Is there a gap in a qubit chain with the move 101 ↔ 110?

Each site of an infinite chain has the states |0⟩, |1⟩, and H = Σhᵢ, where hᵢ acts on 3 consecutive sites as 3P₁ + P₂, with orthogonal projectors on
P₁: |101⟩ − 2|110⟩
P₂: the span of |010⟩, |011⟩, |111⟩
Bound Δ, the infimum of the positive spectrum over all finite defects and domain walls between zero-energy states.

All bounds are rounded outwards (lower ones down, upper ones up). The percentage width comes from the printed bounds, as does the percentage after “at least”, which is rounded down.

The moves conserve the count N(1). Up to period 3, the repeating pattern on which no term acts is 0.

Upper bounds. H maps a finite defect in such patterns only to other shapes and positions of it, and any positive level among these is at least Δ. A search of hundreds of defects for low levels gave these examples:
- …000 10011 000… and …000 100101 000… form a closed class, which stays in place. On it 5H = [[22,−6], [−6,18]]. Here the lowest level is (20 − 2√10)/5 ≤ 2.736.
- …000 11 000… and …000 101 000… form a closed class, which stays in place. On it 5H = [[17,−6], [−6,13]]. Here the lowest level is (15 − 2√10)/5 ≤ 1.736.
- …000 1 000… cannot move. On it H = 1.

On 4 sites, h₁+h₂ splits the strings on which it acts into connected classes:
0010 (and 2 more with this spectrum): 1
0101 0110: [[8,−6], [−6,17]]/5, eigenvalues 1, 4
0111 (and 1 more with this spectrum): 2
1010 1100: [[8,−6], [−6,12]]/5, characteristic polynomial 5x² − 20x + 12, eigenvalues (10 − 2√10)/5, (10 + 2√10)/5
1011 1101 1110: [[8,−6,0], [−6,15,−6], [0,−6,17]]/5, characteristic polynomial 25x³ − 200x² + 439x − 228, eigenvalues 0.754, 2.61, 4.64

On 5 sites, h₁+h₂+h₃ has these classes:
00010 (and 6 more with this spectrum): 1
00101 00110: [[8,−6], [−6,17]]/5, eigenvalues 1, 4
00111: 2
01010 01100: [[13,−6], [−6,17]]/5, characteristic polynomial 5x² − 30x + 37, eigenvalues (15 − 2√10)/5, (15 + 2√10)/5
01011 01101 01110: [[13,−6,0], [−6,20,−6], [0,−6,22]]/5, characteristic polynomial 25x³ − 275x² + 914x − 892, eigenvalues 1.75, 3.61, 5.64
01111 (and 1 more with this spectrum): 3
10100 11000: [[8,−6], [−6,12]]/5, characteristic polynomial 5x² − 20x + 12, eigenvalues (10 − 2√10)/5, (10 + 2√10)/5
10101 10110 11001 11010 11100: [[11,−6,−6,0,0], [−6,20,0,−6,0], [−6,0,12,0,0], [0,−6,0,20,−6], [0,0,0,−6,17]]/5, characteristic polynomial (25x² − 125x + 82)(25x³ − 275x² + 922x − 960), eigenvalues (25 − 3√33)/10, 2.16, 3.10, (25 + 3√33)/10, …
10111 11011 11101 11110: [[13,−6,0,0], [−6,20,−6,0], [0,−6,20,−6], [0,0,−6,22]]/5, characteristic polynomial 25x⁴ − 375x³ + 1978x² − 4296x + 3208, eigenvalues 1.66, 2.86, 4.56, 5.92

A short certificate, checked exactly, is M = 0.2{h₁,h₂} + 0.8{h₂,h₃} + {h₁,h₃} + ΣᵢΣ_P aᵢ(P) g(P) Pᵢ ≥ 0, where h = Σg(P) P:
projector | g | a₁, a₂, a₃ | g − Σa
P₁ | 3 | 2.6, 0.2, −0.73 | 0.93
P₂ | 1 | 0.01, 0.05, 0.01 | 0.93
The anticommutators have total weight 1 at each distance up to 2, as in H², and farther terms commute and have products ≥ 0. So the translates of M add up to at most H² − 0.93H, and Δ ≥ 0.93.

Lower bounds. Let εₘ be the least nonzero level of m consecutive terms with open ends. Terms more than 2 apart commute, so their products are ≥ 0, and ‖h‖ ≤ 3. Squaring the block and adding its translates, as Knabe did, then gives Δ ≥ (mεₘ − 2² × 3)/(m − 2), which no length below makes positive. More flexibly, a semidefinite program makes Σᵢⱼhᵢhⱼ/(m − |i − j|) − γΣhᵢ/m + Y⊗1 − 1⊗Y ≥ 0 on the block, where Y acts on the excited states of m − 1 terms, within each class of strings that they connect. Over all translates Y cancels and only distant products are missing, so H² ≥ γH and Δ ≥ γ.
m | largest matrix | εₘ ≥ | in the class of | unknowns in Y | γ | seconds
3 | 5 | 0.7350 | 10100 | 17 | 0.999999 | 0.07
4 | 9 | 0.7350 | 101000 | – | not run | 0.02
5 | 14 | 0.7350 | 1010000 | – | not run | 0.03
6 | 28 | 0.7350 | 10100000 | – | not run | 0.05
7 | 48 | 0.7350 | 101000000 | – | not run | 0.09
8 | 90 | 0.7350 | 1010000000 | – | not run | 0.3
9 | 165 | 0.7350 | 10100000000 | – | not run | 0.3

What mattered at m = 3. Each version of that inequality is limited by a worst block state (uncertified), whose products at distance 0, 1, … add up to about the best γ, in units of its energy. With Y = 0 it has 27, 67, 6% of its energy on successive terms, whereas Y forces equal shares.
version | % of its energy in the leading parts of h | products by distance | γ
Y = 0 | P₂: 67, P₁: 33 | 1.660, −0.662, −0.727 | 0.270
full | P₂: 100 | 1.000, ≈0, ≈0 | 0.999999

So 0.999999 ≤ Δ ≤ 1, a width of under 0.001% of the upper bound. The level ε₉ ≤ 0.7351, with 11, 89, ≈0, ≈0, ≈0, ≈0, ≈0, ≈0, ≈0% of its energy on successive terms (averaged over its degenerate states), lies at least 26% below Δ: the ends put it inside the bulk gap.